Dicke model of 50 qubits with a direct dipole coupling

N = 50 qubits with Pauli matrices X, Y, Z couple to an untruncated mode through q = a + a† and y = ΣXᵢ/√N. In units of a's quantum,
H = a†a + 0.75ΣZᵢ + 0.5qy − 0.1y².
Enclose the ground energy E over all spin sectors, and ⟨q²⟩.

Bounds and percentage ranges are rounded outwards (lower ends down, upper ends up), and product states' energies are rounded up. Gaps and percentage errors come from the printed numbers.

With |A|² = A†A, a†a = |a − a†|²/4 + q²/4 − 1/2, so the commuting coordinates x = (q, y) have the potential xᵀKx/4, with K = [1, 1; 1, −0.4]. The qubits' splitting is Δ = 1.5. If their total spin were an oscillator (Holstein–Primakoff), the squared frequencies would be the eigenvalues of diag(1, 1.5)(K + diag(0, 1.5)), so z² − 2.65z + 0.15 = 0 and z ≈ 0.0579, 2.59. The unrounded roots estimate E as (Σ√z − 2.5)/2 − 37.5 ≈ −37.8247. A product state with ⟨X⟩ = 0, and each mode in its best Gaussian state, gives E ≤ −37.6000. Ritz's method on 3321 permutation-symmetric states about it gives E ≤ −37.8094, a gain of C ≈ 0.209.

From below, subtract |A|²/4 for one operator A on each mode and each qubit, as if the ground state were a Gaussian in x.
For a: A = (a − a†) + 0.76q + 0.53y. Its commutator leaves (0.76 − 1)/2 = −0.12.
For a qubit: A = −icY + 1.24(X − y/√50) + (0.64q + 0.92y)/√50. Its own X has the weight 1.24 + (0.92 − 1.24)/50 = 1.2336, so c = 1.5/1.2336 ≈ 1.215953 makes the commutator supply 0.75Z. In the sum over the group, Σ(X − y/√N)² = N − y² and its cross terms cancel, so the group costs 50(c² + 1.24²)/4 ≤ 37.7018.
Let W's rows be the linear forms in x that end each A. What is left of K is
K + diag(0, 1.24²) − WᵀW = [0.0128, 0.0084; 0.0084, 0.0103].
That is positive semidefinite, with the nonzero pivots 0.013, 0.0048, so E ≥ −0.12 − 37.7018 = −37.8218.

With more digits, and with parts of W left out:
restriction | lower bound | gap/C | time
no x in the mode's A (adiabatic) | −38.108 | 1.4 | 10 ms
W diagonal | −38.459 | 3.1 | 10 ms
no q in the qubits' A | −38.030 | 1.1 | 9 ms
no y in the mode's A | −37.941 | 0.63 | 9 ms
no restriction | −37.8146 | 0.025 | 9 ms
The oscillator estimate is too low by 4.8% to 7.4% of C.

Re-optimized squares give H + 0.05q² ≥ −37.717 and H − 0.01q² ≥ −37.8418. Subtracting E ≤ −37.8094 and dividing shows 1.848 ≤ ⟨q²⟩ ≤ 3.24 in the ground state, where a's vacuum has 1.

With one thing changed, and C taken afresh in each row:
change | product state's ⟨X⟩ | its energy | oscillator estimate | E | gap/C
mode–qubit couplings × 0.25 | 0 | −37.6000000 | −37.6158709 | [−37.6156099, −37.6156023] | 4.9e-4
× 0.5 | 0 | −37.600000 | −37.642264 | [−37.641768, −37.641722] | 0.0011
× 0.75 | 0 | −37.60000 | −37.69574 | [−37.69441, −37.69408] | 0.0035
× 1.5 | 0.823 | −43.770 | unstable | [−44.029, −43.828] | 3.5
× 2 | 0.94 | −61.403 | unstable | [−61.594, −61.426] | 7.3
each N × 4 | 0 | −150.1000 | −150.3247 | [−150.3219, −150.3198] | 0.0096
each N × 20 | 0 | −750.10000 | −750.32472 | [−750.32413, −750.32364] | 0.0022